Sharing the kinetic energy among the terms of the potential 4√r + r² in two dimensions

In the continuum in two dimensions, H = −∇² + V(r) (ħ = 1, mass ½), with V(r) = 4√r + r². Bound the lowest level E for |m| = 1, |m| = 2 and |m| = 4 by splitting H into two one-term problems. Errors, in brackets, are relative to the kinetic energy.

Bounds are rounded outwards (lower ones down, upper ones up), and the scaled levels ε are rounded down. Errors come from the printed numbers.

Give each term a share x of T = −∇². The lowest level of a sum is at least the sum of the lowest levels, which by scaling are 4^(4/5) x^(1/5) ε for 4√r and √x ε for r². Each ε is the level for coefficients of unit size. It depends on λ, where the centrifugal term is (λ² − ¼)/r². For r², ε = 2 + 2λ. Validated node counts bound ε from below in the other cases. The best shares make ⟨T⟩ equal in the pieces' own ground states. Next, λ²/r² can have its own shares y, so that a piece's kinetic part is proportional to x(−d²/dr² − 1/(4r²)) + yλ²/r², and its own λ is λ√(y/x). The best y make the pieces agree on ⟨1/r²⟩ too. Moments are uncertified, as is a piece's slack, which is its energy in the true state minus its lowest level. Errors are measured from the middle of the true level's interval.

For |m| = 1, λ = 1, and the true level has 8.375973 < E < 8.375974, ⟨T⟩ ≈ 2.60 and ⟨1/r²⟩ ≈ 1.35. With ε = 2.08626 and 4, equal shares give 5.5057 + 2.8284, or E ≥ 8.334 (1.6%), and ⟨T⟩ ≈ 2.20 and 2.83. Shares 0.407 and 0.593 give 5.28367 + 3.08026, or E ≥ 8.363 (0.50%), with ⟨T⟩ ≈ 2.60 and 2.60, and ⟨1/r²⟩ ≈ 1.44 and 1.30. With both kinds of share:
term | x | y | own λ | ε | level | ⟨1/r²⟩ | share of slack
4√r | 0.35 | 0.457 | 1.1427 | 2.15064 | 5.28481 | 1.36 | 66%
r² | 0.65 | 0.543 | 0.91399 | 3.82798 | 3.08622 | 1.36 | 34%
This sums to E ≥ 8.3710 (0.19%), so y removes 62% of the error. The radial function r exp(−½(r/b)²) has ⟨H⟩ ≈ 2/b² + 4.53201√b + 2b². At b = 0.877 that is 2.60034 + 4.24415 + 1.53826, so E ≤ 8.3828 (0.26%). The radial function r exp(−½(r/b)^1.8) has ⟨H⟩ ≈ 1.613132/b² + 4.7673637√b + 2.490801b². At b = 0.787 that is 2.604476 + 4.229272 + 1.542725, so E ≤ 8.37648 (0.019%).

For |m| = 2, λ = 2, and the true level has 10.965846 < E < 10.965847, ⟨T⟩ ≈ 3.67 and ⟨1/r²⟩ ≈ 0.625. With ε = 2.48857 and 6, equal shares give 6.567 + 4.243, or E ≥ 10.81 (4.2%), and ⟨T⟩ ≈ 2.63 and 4.24. Shares 0.33 and 0.67 give 6.0437 + 4.9112, or E ≥ 10.954 (0.32%), with ⟨T⟩ ≈ 3.66 and 3.67, and ⟨1/r²⟩ ≈ 0.654 and 0.611. With both kinds of share:
term | x | y | own λ | ε | level | ⟨1/r²⟩
4√r | 0.27 | 0.36 | 2.3094 | 2.59507 | 6.05438 | 0.624
r² | 0.73 | 0.64 | 1.8727 | 5.74531 | 4.90880 | 0.625
This sums to E ≥ 10.9631 (0.075%), so y removes 77% of the error. The radial function r² exp(−½(r/b)^1.9) has ⟨H⟩ ≈ 2.662533/b² + 5.24639√b + 3.382785b². At b = 0.852 that is 3.667886 + 4.842620 + 2.455577, so E ≤ 10.96609 (0.0066%).

For |m| = 4, λ = 4, and the true level has 15.7625207 < E < 15.7625208, ⟨T⟩ ≈ 5.76 and ⟨1/r²⟩ ≈ 0.291. With ε = 3.08742 and 10, equal shares give 8.148 + 7.071, or E ≥ 15.21 (9.6%), and ⟨T⟩ ≈ 3.26 and 7.07. Shares 0.246 and 0.754 give 7.07018 + 8.68332, or E ≥ 15.7535 (0.16%), with ⟨T⟩ ≈ 5.75 and 5.76, and ⟨1/r²⟩ ≈ 0.300 and 0.288. With both kinds of share:
term | x | y | own λ | ε | level | ⟨1/r²⟩
4√r | 0.18 | 0.261 | 4.8166 | 3.28781 | 7.07309 | 0.291
r² | 0.82 | 0.739 | 3.7973 | 9.5946 | 8.68828 | 0.291
This sums to E ≥ 15.7613 (0.021%), so y removes 86% of the error. The radial function r⁴ exp(−½(r/b)^1.9) has ⟨H⟩ ≈ 4.33246188/b² + 6.0778703√b + 5.7731586b². At b = 0.867 that is 5.7636361 + 5.6592773 + 4.3396198, so E ≤ 15.762534 (0.00023%).